The magnetization curve of a spin-½ Heisenberg strip with two sites, three triangles and one hexagon per cell

Each cell n ∈ ℤ has spins aₙ and bₙ of length ½ (ħ = 1), and

H = H₀ − h Sᶻ_total, with H₀ = Σₙ [aₙ·bₙ + bₙ·aₙ₊₂ + 0.5 aₙ·aₙ₊₁ + aₙ·aₙ₊₂ + bₙ·bₙ₊₂].

Bound M, the ground state's Sᶻ per cell, for h ≥ 0.

Bounds on energies, M and h are rounded outwards (lower ones down, upper ones up). Widths come from the printed bounds.

Let e(h) be the ground-state energy per cell. At h = 2.4, the translates of

K = 0.65 a₁·b₁ + 0.35 a₃·b₃ + b₁·a₃ + 0.2 a₁·a₂ + 0.3 a₂·a₃ + a₁·a₃ + b₁·b₃ − 0.9 aᶻ₁ − 0.15 aᶻ₂ − 1.35 aᶻ₃ − 1.65 bᶻ₁ − 0.75 bᶻ₃

add up to H. The cluster also holds b₂, which this operator leaves free but the sectors count. The lowest sectors of K begin at −1.663 for total Sᶻ = −1 (15 states), −1.804 for 0 (20), −1.808 for 1 (15) and −1.808 for 2 (6). So e(2.4) ≥ −1.808.

Below, L ≤ e comes in the same way from clusters of up to eleven spins, with optimized weights. These are separate certificates, which are not printed, and L(2.4) = −1.65 improves on the bound from K. A matrix-product state with ⟨H₀⟩ ≤ ε and magnetization m (both rounded safely) gives e ≤ U = ε − hm, rounded up. Reversing all spins shows that M ≥ 0 for h > 0. A ground state at h is a trial state at h′, so (h′ − h)M ≤ U(h) − L(h′), and the best h′ on each side gives the last column. A cluster certificate proves M = 1 for h > 3.589.

h | ε | m | U | L | proved M
0 | −0.9672 | 0 | −0.9672 | −1.084 | within ±0.23
0.3 | −0.9672 | 0 | −0.9672 | −1.095 | 0 to 0.30
0.6 | −0.9276 | 0.076 | −0.9732 | −1.126 | 0 to 0.37
0.9 | −0.8549 | 0.1741 | −1.0115 | −1.176 | 0 to 0.43
1.2 | −0.7003 | 0.3333 | −1.1002 | −1.243 | 0.01 to 0.46
1.5 | −0.7003 | 0.3333 | −1.2002 | −1.327 | 0.08 to 0.50
1.8 | −0.7003 | 0.3333 | −1.3002 | −1.425 | 0.14 to 0.59
2.1 | −0.4544 | 0.4569 | −1.4138 | −1.525 | 0.19 to 0.68
2.4 | −0.1852 | 0.5766 | −1.569 | −1.65 | 0.27 to 0.73
2.7 | 0.0377 | 0.6666 | −1.7621 | −1.823 | 0.39 to 0.78
3 | 0.23 | 0.7334 | −1.9702 | −2.019 | 0.53 to 0.85
3.3 | 0.5667 | 0.8398 | −2.2046 | −2.226 | 0.63 to 0.91
3.6 | 1.125 | 1 | −2.475 | −2.475 | 1

The trial states stay at m ≈ 0 from h = 0 to 0.3, but with U − L up to 0.1278 there, M is held only loosely. The trial state at h = 0 has, averaged over n, ⟨aₙ·bₙ⟩ = −0.454, ⟨bₙ·aₙ₊₂⟩ = 0.143, ⟨aₙ·aₙ₊₁⟩ = −0.039, ⟨aₙ·aₙ₊₂⟩ = −0.315 and ⟨bₙ·bₙ₊₂⟩ = −0.322.

The trial states stay at m ≈ 1/3 (1/3 of saturation) from h = 1.2 to 1.8, but with U − L up to 0.1428 there, M is held only loosely. The trial state at h = 1.2 has, averaged over n, ⟨aᶻₙ⟩ = 0.162, ⟨bᶻₙ⟩ = 0.171, ⟨aₙ·bₙ⟩ = −0.107, ⟨bₙ·aₙ₊₂⟩ = −0.106, ⟨aₙ·aₙ₊₁⟩ = −0.056, ⟨aₙ·aₙ₊₂⟩ = −0.222 and ⟨bₙ·bₙ₊₂⟩ = −0.237.

At h = 1.5, the rows 0.3 and 2.4 give (−1.095 + 1.2002)/1.2 ≤ M ≤ (−1.2002 + 1.65)/0.9. That interval depends on the cluster (a run of sites in the order a₁, b₁, a₂, …) as follows. The row a₁…b₃ beats the −1.808 of K on the same cluster, because K has simple weights in place of the optimal ones.

best of up to three clusters of each length, by the sum of both L | L(0.3) | L(2.4) | M(1.5) | width, as a part of saturation | time
a₁…b₃ | −1.50001 | −1.805 | 0 to 0.68 | 68% | 0.1 s
a₁…a₄ | −1.50001 | −1.776 | 0 to 0.64 | 64% | 0.2 s
a₁…b₄ | −1.50001 | −1.767 | 0 to 0.63 | 63% | 0.5 s
a₁…a₅ | −1.263 | −1.692 | 0 to 0.55 | 55% | 1 s
a₁…b₅ | −1.098 | −1.657 | 0.08 to 0.51 | 43% | 2 s
first table (up to 11 spins) | −1.095 | −1.65 | 0.08 to 0.50 | 42% | 5 s

The rounded table can't prove an exactly flat plateau, but it limits how wide one can be. A state of magnetization M has ⟨H₀⟩ ≥ L + hM for every row of the first table. To be a ground state it must lie at or below every trial energy, which is possible only between the fields listed here for chosen values of M.

M | ⟨H₀⟩ ≥ | lowest h | highest h
0 | −1.084 | 0 | (−0.7003 + 1.084)/0.3333 ≤ 1.16
1/3 | −0.825 | (−0.825 + 0.9672)/(1/3) ≥ 0.42 | (0.0377 + 0.825)/(0.6666 − 1/3) ≤ 2.59
1/2 | −0.45 | (−0.45 + 0.7003)/(0.5 − 0.3333) ≥ 1.50 | (0.23 + 0.45)/(0.7334 − 0.5) ≤ 2.92